Two spinless fermions in a row of four wells, in one dimension

Two spinless fermions (ħ = m = 1) move in the continuum on the whole line, in the potential v(x) = −3 exp(−(x + 3.75)²) − 4 exp(−(x + 1.25)²) − 3.5 exp(−(x − 1.25)²) − 3.5 exp(−(x − 3.75)²). They have the Rydberg-dressed repulsion w(r) = 0.5/[1 + r⁶]. E is the lowest level, and E′ the second level.

Bounds, including those on v and orbital energies, are rounded outwards (lower ones down, upper ones up). Gaps come from the printed numbers.

Cutting the line at ±8 with Neumann conditions can only lower E, and v ≥ −0.001 outside. With one or two particles out there, their repulsion dropped and the rest bounded as below, the energy is at least −2.888 − 0.001 = −2.889 or −2 × 0.001 = −0.002. So a lower bound for |x| < 8 holds on the whole line, up to −2.889.

Inside the cuts, orbitals 1 to 4 have energies of at least −2.88743, −2.53837, −2.33557, −2.02705. Dropping w gives E ≥ −2.88743 − 2.53837 = −5.42580.

A preliminary trial state gives E ≤ −5.41. Bazley's inequality w ≥ P[P(w + c)⁻¹P]⁻¹P − c holds for any projection P and shift c > 0. If P keeps the orbital products with energy under the cutoff −5.41 + c, all others stay at or above −5.41, and a finite matrix gives the bound. For the orbitals (1,2) alone, ⟨w⟩ ≈ 0.035 − 0.024 ≈ 0.011 would become 1/3.256 − 0.3 ≈ 0.007 at c = 0.3. The cutoff −5.11 keeps (1,2) and (1,3), where 1/(w + 0.3) ≈ [[3.256, −0.072], [−0.072, 3.255]]. From unrounded entries and orbital energies, H becomes [[−5.418, 0.007], [0.007, −5.216]], which gives −5.419. The best trial state's main configurations in the first eight orbitals have these uncertified weights.
orbitals | energy | in that matrix's lowest state | in the best trial state
(1,2) | −2.88743 − 2.53837 = −5.42580 | 0.9989 | 0.9974
(1,3) | −2.88743 − 2.33557 = −5.22300 | 0.0011 | 0.0023
all others | – | under 0.0005 | 0.0003

Rayleigh–Ritz with walls at ±8 gives upper bounds, and gaps are relative to w's effect, 0.00980.
c | cutoff | Neumann states | lower | upper | gap | time
0.3 | −5.11 | 2 | −5.4188 | −5.4153 | 36% | 20 ms
1.5 | −3.91 | 7 | −5.41650 | −5.41552 | 10% | 20 ms
3 | −2.41 | 22 | −5.41615 | −5.41581 | 3.5% | 30 ms
5 | −0.41 | 56 | −5.41605 | −5.41592 | 1.3% | 30 ms
10 | 4.59 | 158 | −5.4160118 | −5.4160023 | 0.097% | 50 ms
So −5.4160118 ≤ E ≤ −5.4160023. Removing one particle leaves one particle in [−2.88743, −2.88742], costing 2.5285723 to 2.5285918.

The same method encloses the other states.
state | bound without w (inside the cuts) | main orbitals and weight | lower | upper | minus E
second level | −5.22300 | (1,3), over 99% | −5.211984 | −5.211971 | [0.2040183, 0.2040408]
third level | −4.91448 | (1,4), over 99% | −4.8919407 | −4.8919367 | [0.5240616, 0.5240751]

Other repulsions give:
w | E | E′ − E
0.05/[1 + r⁶] | [−5.42471, −5.42469] | [0.20284, 0.20287]
0.125/[1 + r⁶] | [−5.42313, −5.42312] | [0.20296, 0.20299]
0.25/[1 + r⁶] | [−5.42062, −5.42061] | [0.20323, 0.20325]
0.75/[1 + r⁶] | [−5.41189, −5.41188] | [0.20508, 0.20511]